Moment hierarchy for the spin-1/2 Heisenberg model on a 1/3-depleted square lattice, J = (0.5, 0.8, 1)

Spins 1/2 sit on an infinite square lattice with 1/3 of its sites removed. Its 2D cell has four sites (A, B, C1, C2), and B(−1,0) is B shifted by (−1,0) cells. Each cell's five bonds form three symmetry classes:
class 1, J₁ = 0.5: A–B, A–B(−1,0) (making chains)
class 2, J₂ = 0.8: A–C1, A–C2 (making three-site paths)
class 3, J₃ = 1: C1–C2(0,1) (making dimers)
H = Σ J Sᵢ·Sⱼ counts each bond once, with ħ = 1. Bound the ground-state energy per site, e.

Bounds and proved ranges are rounded outwards (lower ends down, upper ends up), and a tiny safety margin can shift even round values. Gaps and percentages come from the printed numbers.

Let c₁, c₂, c₃ be the means of ⟨S·S⟩ over each class. Then e = 0.25 c₁ + 0.4 c₂ + 0.25 c₃. Squares give a first bound. Their four-spin terms cancel by S×S = iS, and an unbonded pair is given its extreme S·S.
Let S be A's spin, and L₁ the sum over B, B(−1,0) and L₂ the sum over C1, C2. For U = −2.75 S − 0.5 L₁ − 0.41 L₂ + iS×(L₁ + 0.83 L₂) and V = 1.38 + S·(L₁ + 0.83 L₂),
  0 ≤ U†·U + V² = 7.576275 + 9.01 S·L₁ + 7.7413 S·L₂ + L₁² + 1.655 L₁·L₂ + 0.684775 L₂².
On average S·L₁ = 2c₁, S·L₂ = 2c₂, L₁² ≤ 2, L₁·L₂ ≤ 1 and L₂² ≤ 2, so 18.02 c₁ + 15.4826 c₂ ≥ −12.600825.
Let S be C1's spin, and L₂ the spin of A and L₃ the spin of C2(0,1). For U = −1.72 S − 0.32 L₂ − 0.5 L₃ + iS×(0.65 L₂ + L₃) and V = 0.86 + S·(0.65 L₂ + L₃),
  0 ≤ U†·U + V² = 2.9584 + 3.6163 S·L₂ + 4.88 S·L₃ + 0.419275 L₂² + 1.295 L₂·L₃ + L₃².
On average S·L₂ = c₂, S·L₃ = c₃, L₂² = 0.75, L₂·L₃ ≤ 0.25 and L₃² = 0.75, so 3.6163 c₂ + 4.88 c₃ ≥ −695457/160000.
Multiplying by 0.01387 and 0.05121 and adding gives e ≥ −0.39737 + R, with the remainder R = 0.00007 c₁ + 0.00007 c₂ + 0.0001 c₃ (rounded away from zero). Since c₁ ≥ −3/4, c₂ ≥ −3/4 and c₃ ≥ −3/4, R ≥ −0.00018. So e ≥ −0.3976.

Any state bounds e from above. These repeat a unit along the given cell vectors, perhaps with commuting or disjoint gates on top, so that interval arithmetic can evaluate them on the infinite lattice.
optimized unit | repeated by | e ≤
eight unentangled spins | (1,0) (0,2) | −0.225 + 10⁻⁶
eight spins with 10 commuting gates exp(−iθSᶻSᶻ), one a bond, in local axes | (1,0) (0,2) | −0.3361
one 16-site cluster | (2,0) (0,2) | −0.3376
one 16-site cluster joined by three 4-site gates | (2,0) (0,2) | −0.3516

The matrix ⟨P†Q⟩ over any list of operators is positive semidefinite in every state. A ground state averaged over symmetries keeps its energy, so entries can be equated under translations and 4 point operations, and many vanish or coincide by spin symmetries and time reversal. Optimizing over the remaining entries, or moments, is a semidefinite program, whose dual certificate is verified in interval arithmetic. Lists are centred on A, B and C1, with 1 included, and reach is the sum of an operator's sites' distances from the centre, in bonds. For example, with A, B, C1 as sites 0 to 2, the matrix's real part, summed over components, includes
P \ Q | S₀ | S₁ | S₂ | iS₀×S₁ | iS₀×S₂
S₀ | 3/4 | c₁ | c₂ | −c₁ | −c₂
S₁ | c₁ | 3/4 | ⟨S₁·S₂⟩ | c₁ | 0
S₂ | c₂ | ⟨S₁·S₂⟩ | 3/4 | 0 | c₂
iS₀×S₁ | −c₁ | c₁ | 0 | 3/8 − (1/2)c₁ | (1/2)⟨S₁·S₂⟩
iS₀×S₂ | −c₂ | 0 | c₂ | (1/2)⟨S₁·S₂⟩ | 3/8 − (1/2)c₂

rung | operators added (how many at each centre) | moments | e ≥ | relative gap to −0.3516 | uncertified c₁, c₂, c₃ | seconds
1 | Sᵢ to reach 1 (5+3+3) | 8 | −0.6751 | 92% | −0.750, −0.750, −0.750 | <0.1
2 | Sᵢ to reach 6 (57+55+53) | 153 | −0.6751 | 92% | −0.750, −0.750, −0.750 | 0.1
3 | Sᵢ·Sⱼ on bonds to reach 7 (28+24+22) | 232 | −0.4840 | 38% | −0.502, −0.498, −0.637 | 0.2
4 | Sᵢ×Sⱼ on bonds to reach 7 (28+24+22) | 390 | −0.3764 | 7.1% | −0.376, −0.348, −0.573 | 0.4
5 | rank-2 SᵢSⱼ on bonds to reach 7 (28+24+22) | 390 | −0.3764 | 7.1% | −0.376, −0.348, −0.573 | 0.4
6 | products of spins two steps apart to reach 4 (54+57+42) | 916 | −0.3699 | 5.2% | −0.374, −0.321, −0.591 | 0.9
7 | three-spin products to reach 3 (40+28+20) | 1336 | −0.3648 | 3.8% | −0.372, −0.309, −0.592 | 3
8 | Sᵢ to reach 7 (77+73+71); Sᵢ·Sⱼ on bonds to reach 11 (60+60+56); Sᵢ×Sⱼ on bonds to reach 13 (84+78+78); rank-2 SᵢSⱼ on bonds to reach 11 (60+60+56); products of spins two steps apart to reach 8 (186+165+153); three-spin products to reach 6 (72+76+56) | 4376 | −0.3633 | 3.3% | −0.370, −0.307, −0.593 | 45
Rank 2 is the symmetric traceless part of the tensor product, and pairs two steps apart get all three products. Three-spin products live on connected triples, as Sᵢ(Sⱼ·Sₖ) and Sᵢ·(Sⱼ×Sₖ). The levels of a two-arm star require 2c₁ ≥ −1, but rungs 1, 2 and 3 have −1.500, −1.500 and −1.004. Rung 4 has −0.752.

Starting from rung 7's −0.3648, each group of operators is either dropped or extended by one shell, and the extensions' gains were used to choose rung 8:
operators | e ≥ if dropped | next reach (how many) | moments | e ≥ if extended
Sᵢ | −0.3667 | 7 (77+73+71) | 1542 | −0.3648
Sᵢ·Sⱼ on bonds | −0.3648 | 9 (44+42+38) | 1432 | −0.3647
Sᵢ×Sⱼ on bonds | −0.3670 | 9 (44+42+38) | 1526 | −0.3644
rank-2 SᵢSⱼ on bonds | −0.3648 | 9 (44+42+38) | 1622 | −0.3648
products of spins two steps apart | −0.3664 | 6 (108+87+81) | 1747 | −0.3645
three-spin products | −0.3699 | 5 (40+52+32) | 1508 | −0.3647
Dropping three-spin products costs most, 0.0051 or 39% of that rung's gap. Adding Sᵢ·Sⱼ on bonds gained 0.1911 at first, but none of that is lost by dropping them now.

Rung 8 raises the −0.3976 worked out above to −0.3633, with a separate certificate that isn't printed. So −0.3633 ≤ e ≤ −0.3516, which is 0.1266 to 0.1383 below the unentangled state's −0.225. Quantum Monte Carlo on 864 sites at temperature 1/40 gives an uncertified −0.3550 ± 0.0001, 71% of the way from the lower bound to the upper. Minimizing and maximizing a mean under rung 7 and e ≤ −0.3516 bounds it too.
symmetry-averaged mean | rung 8, uncertified | best trial state | proved range
c₁ | −0.370 | −0.351 | −0.437 to −0.246
c₂ | −0.307 | −0.296 | −0.421 to −0.173
c₃ | −0.593 | −0.582 | −0.696 to −0.446
S·S on A–A(1,0) (2 steps) | 0.146 | not run | −0.061 to 0.233
S·S on A–C1(0,−1) (2 steps) | 0.186 | not run | 0.118 to 0.231
S·S on A–C1(1,0) (3 steps) | −0.092 | not run | −0.225 to 0.084
S·S on A–A(0,1) (3 steps) | −0.162 | not run | not run
S·S on A–C1(1,−1) (4 steps) | 0.095 | not run | not run

At other values of J₂, rung 7 and a state with commuting gates, its repeating unit and angles chosen afresh for each row, give these bounds, beside the rung's uncertified means:
J₂ | e ≥ | e ≤ | relative gap | c₁ | c₂ | c₃ | S·S on A–A(1,0)
0.2 | −0.3047 | −0.2905 | 4.9% | −0.45 | −0.08 | −0.74 | 0.20
0.4 | −0.3170 | −0.2976 | 6.5% | −0.44 | −0.16 | −0.70 | 0.19
0.6 | −0.3372 | −0.3124 | 7.9% | −0.41 | −0.24 | −0.65 | 0.17
1 | −0.3985 | −0.3672 | 8.5% | −0.33 | −0.36 | −0.54 | 0.13
1.2 | −0.4366 | −0.4034 | 8.2% | −0.29 | −0.40 | −0.49 | 0.11
1.6 | −0.5212 | −0.4846 | 7.6% | −0.24 | −0.44 | −0.43 | 0.08